The Hartree–Fock weight in trimethylamine, from energy moments

Trimethylamine, C₃H₉N, has the SMILES CN(C)C, whose order numbers its heavy atoms. The conformer taken has these (x, y, z) in Å and their images under x → −x: C1 (1.20, 0.04, −0.69), N2 (0, 0.47, 0), C4 (0, 0.04, 1.39), H on C1 (1.20, 0.43, −1.72), H on C1 (2.09, 0.43, −0.18), H on C1 (1.30, −1.06, −0.75), H on C4 (0, −1.06, 1.50), H on C4 (0.89, 0.43, 1.90). Ĥ is the Coulomb Hamiltonian of 8 electrons (26 more are frozen) in 7 orbitals: 5a″² 6a″² 10a′² 11a′² of Hartree–Fock (RHF) in cc-pVDZ, and the span of their 3 most occupied MP2 natural virtuals. Its rounded integrals define a finite-basis problem, not the continuum one. Energies are in mEh, with totals counted from E(RHF) = −173.282 Eh. The Fock levels are 5a″ −512 (49% on H), 6a″ −499 (35% on H), 10a′ −496 (35% on H), 11a′ −349 (69% on N2), 12a′ 687 (44% on N2), 7a″ 688 (44% on N2) and 13a′ 870. Percentages are uncertified weights of orbitals on atoms (all H together) and, below, of vectors in excitations i → a of the RHF determinant (only the largest are listed).

ψ is the lowest of 254 ¹A′ states (in Cs), with energy E₀. Bound w = |⟨Φ|ψ⟩|², for the RHF determinant Φ, from its Lanczos coefficients a_k (diagonal) and b_k, which encode its energy moments, and a sharp floor under the second level. Bounds are rounded outwards. Widths are taken from the printed bounds; other table entries, intermediate steps and diagnostics use unrounded values.

As exceptions, (V/D)², the share of the variance and the share of the slack come from the printed numbers.

The second ¹A′ level (98% 11a′ → 12a′), rounded down, is β = 627. A verified Cholesky factorization of Ĥ − β plus a rank-one term proves that only ψ lies below it (this step needs the whole matrix, and is not timed below). So w is Φ's whole weight below 627. These are the heaviest excitations in ψ, each with the norm V and mean energy D of its part of ĤΦ, and the first-order weight (V/D)² (all uncertified):
excitation | coupling V | energy D | (V/D)² | weight in ψ
11a′² → 13a′² | 108 | 1772 | 0.0037 | 0.0031
10a′ 11a′ → 12a′ 13a′ | 91 | 1907 | 0.0023 | 0.0018
6a″ 11a′ → 7a″ 13a′ | 89 | 1908 | 0.0022 | 0.0017
10a′² → 12a′² | 58 | 1858 | 0.00097 | 0.00083
6a″² → 7a″² | 56 | 1861 | 0.00091 | 0.00078

Their V² make up 87% of the variance, b₁² = 198.33². With a₁ = 0, Cantelli's inequality gives w ≥ 627²/(627² + 198.33²) ≈ 0.909. Next, a₂ = 2035.90, so the Ritz values are 1017.95 ∓ √(1017.95² + 198.33²) = −19.14 and 2055.04. As E₀ is below the first, averaging (Ĥ − 2055.04)² in Φ gives w ≤ (198.33² + 2055.04²)/2074.18² ≈ 0.9908 (Gauss). For the other side, the pivots of the Lanczos matrix minus β start from d₁ = −627, with d₂ = 2035.90 − 627 + 198.33²/627 = 1471.6. Closing the chain with a* = β + b₂²/d₂ = 627 + 407.18²/1471.6 = 739.7 makes β an eigenvalue, with the levels −21.4, 627 and 2169.9 (Gauss–Radau) and the lowest eigenvector (1, −0.1078, 0.0577). No spectrum with these moments has less weight below β (Chebyshev–Markov–Stieltjes), so w ≥ 1/(1 + 0.1078² + 0.0577²) ≈ 0.9852.

Repeating this for 6 steps (0.9 ms to find a_k and b_k), the lowest levels also enclose E₀ (Lehmann, Ritz). The last column uses the uncertified w = 0.98998:
k | a_k | b_k | d_k | a* | E₀ ≥ | E₀ ≤ | w ≥ | w ≤ | width/(1 − w)
1 | 0 | 198 | −627 | 564 | −62.8 | 0 | 0.909 | 1 | 9.1
2 | 2036 | 407 | 1472 | 740 | −21.4 | −19.1 | 0.9852 | 0.9908 | 0.56
3 | 3452 | 1206 | 2713 | 1163 | −19.85 | −19.59 | 0.98942 | 0.99021 | 0.079
4 | 3074 | 1564 | 1912 | 1907 | −19.731 | −19.664 | 0.98981 | 0.99007 | 0.026
5 | 4231 | 1404 | 2324 | 1475 | −19.698 | −19.684 | 0.989945 | 0.990005 | 0.0060
6 | 3676 | 1679 | 2201 | 1908 | −19.6914 | −19.6879 | 0.989973 | 0.989992 | 0.0019

At k = 3, 71% of the slack is in the lower bound, whose spectrum puts 0.0012 at 627. The true second level has 2.4×10⁻⁸, and the heaviest excited levels have 0.00099 at 1826 (39% 6a″ 10a′ → 12a′ 7a″), 0.0027 at 2036 (21% 5a″² → 12a′²) and 0.0040 at 2074 (18% 5a″² → 12a′²), uncertified. Lowering β to 304 or 110 would leave w ≥ 0.9878 or 0.978. Knowing E₀ = −19.69 would give Eckart's w ≥ 627/646.69 ≈ 0.969, and Gordon's w ≤ 1/(1 + (19.69/198.33)²) ≈ 0.991, and then [0.98941, 0.99005] at k = 2, [0.989903, 0.989996] at k = 3 and [0.989962, 0.989987] at k = 4.

Varying N2–C4 (moving its two sides rigidly), with new orbitals each time:
N2–C4 | b₁ | a₂ | b₂ | β | w ≥ (Cantelli) | w at k = 2 | w later | heaviest excitation
1.45 Å | 198 | 2036 | 407 | 627 | 0.909 | [0.9852, 0.9908] | [0.98942, 0.99021] at k = 3 | 0.31% 11a′² → 13a′²
1.70 Å | 220 | 1841 | 442 | 429 | 0.792 | [0.969, 0.987] | [0.9812, 0.9850] at k = 3 | 0.39% 10a′² → 12a′²
2.00 Å | 234 | 1521 | 573 | 234 | 0.500 | [0.875, 0.978] | [0.9619, 0.9647] at k = 5 | 0.97% 10a′ 11a′ → 12a′²
2.30 Å | 246 | 1354 | 703 | 120 | 0.192 | [0.613, 0.970] | [0.9148, 0.9187] at k = 7 | 5.0% 11a′² → 12a′²

So w falls at each step from 1.45 Å to 2.30 Å.